Ising tetrahedron of four spins with a uniform cavity mode

With Pauli matrices X, Y, Z, and no cut-off on the quanta, whose energy is the unit,
H = h + a†a + gV(a + a†), g = 0.3,
h = X₁ + X₂ + X₃ + X₄ − 0.25(Z₁Z₂ + Z₁Z₃ + Z₁Z₄ + Z₂Z₃ + Z₂Z₄ + Z₃Z₄),
V = Z₁ + Z₂ + Z₃ + Z₄.
Enclose the lowest energy E.

Bounds are rounded outwards (lower ones down, upper ones up). Gaps come from the printed numbers.

h has the lowest level −4.122. With |A|² = A†A, dropping |a + gV|² leaves h − 0.09V² ≥ −4.791, where
V² = 4 + 2(Z₁Z₂ + Z₁Z₃ + Z₁Z₄ + Z₂Z₃ + Z₂Z₄ + Z₃Z₄).
The bound ignores the commutators
C = [h, V] = −2i(Y₁ + Y₂ + Y₃ + Y₄),
D = [V, C] = −4(X₁ + X₂ + X₃ + X₄),
C†C = 16 + 8(Y₁Y₂ + Y₁Y₃ + Y₁Y₄ + Y₂Y₃ + Y₂Y₄ + Y₃Y₄).

Eigenstates have ⟨[H, Va]⟩ = ⟨(C − V)a − gV²⟩ = 0. Adding cg times this and its adjoint turns the square into |a + g(1 − c)V − gcC|², and leaves h − g²[(1 + c²)V² − c(1 − c)D + c²C†C]. Its lowest level, a lower bound on E for any c, is at least −4.666 at c = 0.15, −4.651 at 0.2, −4.649 at 0.25, −4.660 at 0.3 and −4.723 at 0.4 (near the best of eleven values tried, 10 ms in all). For c = 0.25 the operator is
h − 0.095625V² + 0.016875D − 0.005625C†C = −0.4725 + 0.9325(X₁ + X₂ + X₃ + X₄) − 0.045(Y₁Y₂ + Y₁Y₃ + Y₁Y₄ + Y₂Y₃ + Y₂Y₄ + Y₃Y₄) − 0.44125(Z₁Z₂ + Z₁Z₃ + Z₁Z₄ + Z₂Z₃ + Z₂Z₄ + Z₃Z₄).

The adiabatic bound works with the coordinate q = (a + a†)/2 instead. The zero-point energy of an oscillator of frequency κ gives a†a ≥ (1 − κ²)q² − (1 − κ)/2, and what is left can be minimized at each q. The lowest level of h + 0.6qV is concave in q, so it lies above its chords, and its slope is at most 2.4 in size. At q = 0, ±0.2, …, ±1.4 it is at least −4.122, −4.192, −4.379, −4.644, −4.958, −5.305, −5.674, −6.061. With κ = 0.3 the worst piece is −3.57 − 1.735q + 0.91q² − 0.35, at q ≈ 0.953, so E ≥ −4.747. A finer and wider grid gives −4.745 at κ = 0.25, and a coherent state at q = 0.85 gives E ≤ −4.319.

Ritz gives −4.363 with 1 quantum, −4.447 with 2, −4.4919 with 4 and −4.4957397 with 8. From below, E ≥ x if every 16×16 pivot Fₙ = h + n − x − (n + 1)g²VFₙ₊₁⁻¹V is positive, where a completed square shows Fₙ ≥ n/2 for large n. With that and Ritz at 19 quanta, E is in [−4.4957432, −4.4957431] (40 ms). Relative to the shift from h's level (≈ 0.374) the gaps are 79% (square), 41% (commutator) and 67% (adiabatic).

uncertified means | h | V² | D | C†C
lowest level at c = 0 | −4.00 | 8.74 | 13.65 | 6.18
at c = 0.25 | −3.95 | 9.31 | 13.13 | 5.90
Ritz state, with ⟨a†a⟩ ≈ 0.43 | −3.80 | 9.04 | 12.66 | 11.36

As g varies, with the lower bounds on the left:
g | square | commutator (c) | adiabatic (κ) | E | coherent state
0.075 | −4.158 | −4.147 (0.25) | −4.152 (0.94) | [−4.138, −4.137] | −4.121
0.15 | −4.268 | −4.226 (0.25) | −4.248 (0.75) | [−4.190, −4.189] | −4.121
0.225 | −4.470 | −4.380 (0.25) | −4.421 (0.5) | [−4.294, −4.293] | −4.122
0.3 | −4.791 | −4.649 (0.25) | −4.745 (0.25) | [−4.496, −4.495] | −4.319
0.45 | −5.957 | −5.794 (0.15) | −6.063 (0.1) | [−5.623, −5.622] | −5.584
0.6 | −8.032 | −7.924 (0.1) | −8.300 (0.05) | [−7.826, −7.825] | −7.811